From DQG towards DQG+T1+T2, one inequality at a time: cyanogen iodide (ICN), (6e, 6o)

The model geometry is linear, with these bond lengths in Å: C–I 2.00; C–N 1.16. H is the Coulomb Hamiltonian of 6 electrons in the 6 natural orbitals of a ¹A₁ CASSCF/def2-SVP (core potential on I) solution, with 16 inner orbitals (9 a₁, 1 a₂, 3 b₁, 3 b₂) kept full. This finite model is defined by its integrals in double precision, and its lower bounds say nothing about the continuum.

Orbitals (C2v labels; main atomic weights):
1 (a₁): σ(C–N); N 2p 56%, C 2p 21%
2 (b₁), 3 (b₂): π(C–N); N 2p 53%, C 2p 47%
4 (b₁), 5 (b₂): π*(C–N); C 2p 50%, N 2p 47%
6 (a₁): σ*(C–N); C 2s 38%, N 2p 24%, N 2s 18%

The determinant Φ with occupations |222000⟩ lies at −388.8547 hartree. E is H's lowest singlet eigenvalue, in millihartree (mEh) from there, and −E will be called the correlation energy. Starting from the DQG lower bound, how much does each short violated inequality of type T1 or T2 buy?

Energy bounds are rounded outwards (lower ones down, upper ones up). The gaps and percentages that follow come from the printed numbers.

⟨H⟩ is linear in the one- and two-electron density matrices (the moments), so its minimum under conditions that every state obeys is a lower bound, here certified in interval arithmetic. The minimizing moments are called the optimum. With annihilators a, occupations n = a†a and their total N, ⟨B†B⟩ ≥ 0 for any linear combination B of monomials aa (D), a†a† (Q) or a†a (G). For aaa (T1) or a†aa (T2), the three-electron terms cancel in ⟨B†B + BB†⟩ ≥ 0. The moments are spin-invariant, and obey the sum rules ⟨X(N − 6)⟩ = ⟨XS_z⟩ = 0 for X = 1 or a†a.

Full CI (55 ¹A₁ functions) gives a state Ψ with the leading weights |222000⟩ 0.933, |211110⟩ 0.019, |202200⟩ 0.015, |220020⟩ 0.015, |112101⟩ 0.0062, |121011⟩ 0.0062 and occupations 1.981, 1.939, 1.939, 0.060, 0.060, 0.019. Ψ proves E ≤ −124.150 and is numerically exact, so a lower bound's gap to that is its own slack. DQG gives E ≥ −128.50, a gap of 3.5% of the correlation energy, and DQG+T1+T2 gives E ≥ −124.946 (0.64%, in 0.3 s). Each step below finds a few monomials that expose a violation in the last optimum, imposes the condition on all their combinations (a small block of its matrix), and minimizes again. Progress is given as a share of the way from DQG to DQG+T1+T2. Moments are uncertified, and those of the DQG optimum include the occupations 1.979, 1.934, 1.934, 0.066, 0.066, 0.021.

Step 1. The optimum violates T1 on orbitals 1 [σ(C–N)], 2 [π(C–N)], 4 [π*(C–N)] and 6 [σ*(C–N)]. Take B₁ = a₆↓a₄↑a₁↑ and B₂ = a₄↓a₄↑a₂↑ (braces are anticommutators).
rounded mean of | Ψ | DQG
{B₁†, B₁} = n₁↑n₄↑n₆↓ + (1−n₁↑)(1−n₄↑)(1−n₆↓) = 1 − n₁↑ − n₄↑ − n₆↓ + n₁↑n₄↑ + n₁↑n₆↓ + n₄↑n₆↓ | 0.0074 | 0.0076
{B₂†, B₂} = n₂↑n₄↑n₄↓ + (1−n₂↑)(1−n₄↑)(1−n₄↓) | 0.0008 | −0.0001
{B₁†, B₂} = [n₄↑ + (1−n₄↑)]a†₁↑a†₆↓a₄↓a₂↑ = a†₁↑a†₆↓a₄↓a₂↑ | 0.0012 | 0.0021
The last column's −0.0001 for B₂ is already impossible, and the cross term makes it worse. For B = B₁ − 3B₂, ⟨B†B + BB†⟩ = 0.0076 − 9×0.0001 − 6×0.0021 = −0.0059, against 0.0074 in Ψ. Then E ≥ −128.49, up by 0.01, and 0.3% of the way.

Step 2. The optimum violates T2 on orbitals 1 [σ(C–N)], 2, 3 [π(C–N)], 5 [π*(C–N)] and 6 [σ*(C–N)]. Take B₁ = a†₂↓a₆↑a₁↑ and B₂ = a†₂↓a₅↑a₃↑.
rounded mean of | Ψ | after step 1
{B₁†, B₁} = n₁↑(1−n₂↓)n₆↑ + (1−n₁↑)n₂↓(1−n₆↑) = n₂↓ − n₁↑n₂↓ + n₁↑n₆↑ − n₂↓n₆↑ | 0.0009 | 0.0005
{B₂†, B₂} = (1−n₂↓)n₃↑n₅↑ + n₂↓(1−n₃↑)(1−n₅↑) | 0.0012 | 0.0001
{B₁†, B₂} = [(1−n₂↓) + n₂↓]a†₁↑a†₆↑a₅↑a₃↑ = a†₁↑a†₆↑a₅↑a₃↑ | −0.0005 | −0.0009
In the last column the cross term's size exceeds the Cauchy–Schwarz limit √(0.0005×0.0001) = 0.0002. For B = B₁ + B₂, ⟨B†B + BB†⟩ = 0.0005 + 0.0001 − 2×0.0009 = −0.0012, against 0.0011 in Ψ. Then E ≥ −128.45, up by 0.04, and 1.4% of the way.

Step 3. The optimum violates T1 on orbitals 1 [σ(C–N)], 5 [π*(C–N)] and 6 [σ*(C–N)]. Take B₁ = a₅↓a₅↑a₁↑ and B₂ = a₆↓a₆↑a₁↑.
rounded mean of | Ψ | after step 2
{B₁†, B₁} = n₁↑n₅↑n₅↓ + (1−n₁↑)(1−n₅↑)(1−n₅↓) = 1 − n₁↑ − n₅↑ − n₅↓ + n₁↑n₅↑ + n₁↑n₅↓ + n₅↑n₅↓ | 0.0223 | 0.0237
{B₂†, B₂} = n₁↑n₆↑n₆↓ + (1−n₁↑)(1−n₆↑)(1−n₆↓) | 0.0007 | 0.0002
{B₁†, B₂} = [n₁↑ + (1−n₁↑)]a†₅↑a†₅↓a₆↓a₆↑ = a†₅↑a†₅↓a₆↓a₆↑ | 0.0026 | 0.0038
In the last column the cross term's size exceeds the Cauchy–Schwarz limit √(0.0237×0.0002) = 0.0022. For B = B₁ − 5B₂, ⟨B†B + BB†⟩ = 0.0237 + 25×0.0002 − 10×0.0038 = −0.0093, against 0.0138 in Ψ. Then E ≥ −128.42, up by 0.03, and 2.3% of the way.

Step 4. The optimum violates T1 on orbitals 1 [σ(C–N)], 2 [π(C–N)] and 6 [σ*(C–N)]. Take B₁ = a₆↑a₂↓a₂↑ and B₂ = a₆↑a₁↓a₁↑.
rounded mean of | Ψ | after step 3
{B₁†, B₁} = n₂↑n₂↓n₆↑ + (1−n₂↑)(1−n₂↓)(1−n₆↑) = 1 − n₂↑ − n₂↓ − n₆↑ + n₂↑n₂↓ + n₂↑n₆↑ + n₂↓n₆↑ | 0.0224 | 0.0239
{B₂†, B₂} = n₁↑n₁↓n₆↑ + (1−n₁↑)(1−n₁↓)(1−n₆↑) | 0.0007 | −0.0001
{B₁†, B₂} = [n₆↑ + (1−n₆↑)]a†₂↑a†₂↓a₁↓a₁↑ = a†₂↑a†₂↓a₁↓a₁↑ | 0.0023 | 0.0029
The last column's −0.0001 for B₂ is already impossible, and the cross term makes it worse. For B = B₁ − 5B₂, ⟨B†B + BB†⟩ = 0.0239 − 25×0.0001 − 10×0.0029 = −0.0076, against 0.0169 in Ψ. Then E ≥ −128.40, up by 0.02, and 2.8% of the way.

Step 5. The optimum violates T1 on orbitals 3 [π(C–N)], 5 [π*(C–N)] and 6 [σ*(C–N)]. Take B₁ = a₆↓a₆↑a₃↑ and B₂ = a₅↓a₅↑a₃↑.
rounded mean of | Ψ | after step 4
{B₁†, B₁} = n₃↑n₆↑n₆↓ + (1−n₃↑)(1−n₆↑)(1−n₆↓) = 1 − n₃↑ − n₆↑ − n₆↓ + n₃↑n₆↑ + n₃↑n₆↓ + n₆↑n₆↓ | 0.0285 | 0.0319
{B₂†, B₂} = n₃↑n₅↑n₅↓ + (1−n₃↑)(1−n₅↑)(1−n₅↓) | 0.0008 | −0.0001
{B₁†, B₂} = [n₃↑ + (1−n₃↑)]a†₆↑a†₆↓a₅↓a₅↑ = a†₆↑a†₆↓a₅↓a₅↑ | 0.0026 | 0.0034
The last column's −0.0001 for B₂ is already impossible, and the cross term makes it worse. For B = B₁ − 6B₂, ⟨B†B + BB†⟩ = 0.0319 − 36×0.0001 − 12×0.0034 = −0.0125, against 0.0261 in Ψ. Then E ≥ −128.39, up by 0.01, and 3.1% of the way.

Step 6. The optimum violates T1 on orbitals 3 [π(C–N)], 5 [π*(C–N)] and 6 [σ*(C–N)]. Take B₁ = a₆↓a₆↑a₅↑ and B₂ = a₅↑a₃↓a₃↑.
rounded mean of | Ψ | after step 5
{B₁†, B₁} = n₅↑n₆↑n₆↓ + (1−n₅↑)(1−n₆↑)(1−n₆↓) = 1 − n₅↑ − n₆↑ − n₆↓ + n₅↑n₆↑ + n₅↑n₆↓ + n₆↑n₆↓ | 0.9578 | 0.9550
{B₂†, B₂} = n₃↑n₃↓n₅↑ + (1−n₃↑)(1−n₃↓)(1−n₅↑) | 0.0008 | 0.0000
{B₁†, B₂} = [n₅↑ + (1−n₅↑)]a†₆↑a†₆↓a₃↓a₃↑ = a†₆↑a†₆↓a₃↓a₃↑ | −0.0147 | −0.0203
In the last column B₂ has a mean square of about zero, which by Cauchy–Schwarz leaves no room for such a cross term. For B = B₁ + 30B₂, ⟨B†B + BB†⟩ = 0.9550 + 900×0.0000 − 60×0.0203 = −0.2630, against 0.7958 in Ψ. Then E ≥ −128.39, with no visible gain.

Step 7. The optimum violates T1 on orbitals 1 [σ(C–N)], 2, 3 [π(C–N)], 4 [π*(C–N)] and 6 [σ*(C–N)]. Take B₁ = a₄↑a₃↑a₂↑ and B₂ = a₆↑a₃↑a₁↑.
rounded mean of | Ψ | after step 6
{B₁†, B₁} = n₂↑n₃↑n₄↑ + (1−n₂↑)(1−n₃↑)(1−n₄↑) = 1 − n₂↑ − n₃↑ − n₄↑ + n₂↑n₃↑ + n₂↑n₄↑ + n₃↑n₄↑ | 0.00056 | 0.00070
{B₂†, B₂} = n₁↑n₃↑n₆↑ + (1−n₁↑)(1−n₃↑)(1−n₆↑) | 0.00066 | 0.00046
{B₁†, B₂} = [n₃↑ + (1−n₃↑)]a†₂↑a†₄↑a₆↑a₁↑ = a†₂↑a†₄↑a₆↑a₁↑ | 0.00054 | 0.00092
In the last column the cross term's size exceeds the Cauchy–Schwarz limit √(0.00070×0.00046) = 0.00057. For B = B₁ − B₂, ⟨B†B + BB†⟩ = 0.00070 + 0.00046 − 2×0.00092 = −0.00068, against 0.00014 in Ψ. Then E ≥ −128.33, up by 0.06, and 4.8% of the way.

Step 8. The optimum violates T1 on orbitals 1 [σ(C–N)], 2, 3 [π(C–N)], 5 [π*(C–N)] and 6 [σ*(C–N)]. Take B₁ = a₅↑a₃↑a₂↑ and B₂ = a₆↑a₂↑a₁↑.
rounded mean of | Ψ | after step 7
{B₁†, B₁} = n₂↑n₃↑n₅↑ + (1−n₂↑)(1−n₃↑)(1−n₅↑) = 1 − n₂↑ − n₃↑ − n₅↑ + n₂↑n₃↑ + n₂↑n₅↑ + n₃↑n₅↑ | 0.0006 | 0.0004
{B₂†, B₂} = n₁↑n₂↑n₆↑ + (1−n₁↑)(1−n₂↑)(1−n₆↑) | 0.0007 | 0.0001
{B₁†, B₂} = −[n₂↑ + (1−n₂↑)]a†₃↑a†₅↑a₆↑a₁↑ = −a†₃↑a†₅↑a₆↑a₁↑ | 0.0005 | 0.0008
In the last column the cross term's size exceeds the Cauchy–Schwarz limit √(0.0004×0.0001) = 0.0002. For B = B₁ − B₂, ⟨B†B + BB†⟩ = 0.0004 + 0.0001 − 2×0.0008 = −0.0011, against 0.0003 in Ψ. Then E ≥ −128.17, up by 0.16, and 9.3% of the way.

Some later steps, taken in the same way:
step | type | the block's lowest eigenvalue | E ≥ | of the way | gap over −E
10 | T1 | −0.00052 | −128.14 | 10% | 3.2%
15 | T1 | −0.00036 | −127.84 | 19% | 3.0%
20 | T1 | −0.00024 | −127.64 | 24% | 2.8%
30 | T2 | −0.000018 | −127.53 | 27% | 2.7%
33 | T1 | −0.000003 | −127.53 | 27% | 2.7%

At step 10, withdrawing the block of step 1, 2, 3, 4, 5, 6, 7 or 8 would cost under 0.01, under 0.01, 0.04, 0.04, under 0.01, 0.04, 0.20 or 0.19 mEh. After step 33 the search finds nothing more to add. After step 33, the whole matrices still have an eigenvalue of −0.00034 in T1 and −0.0017 in T2.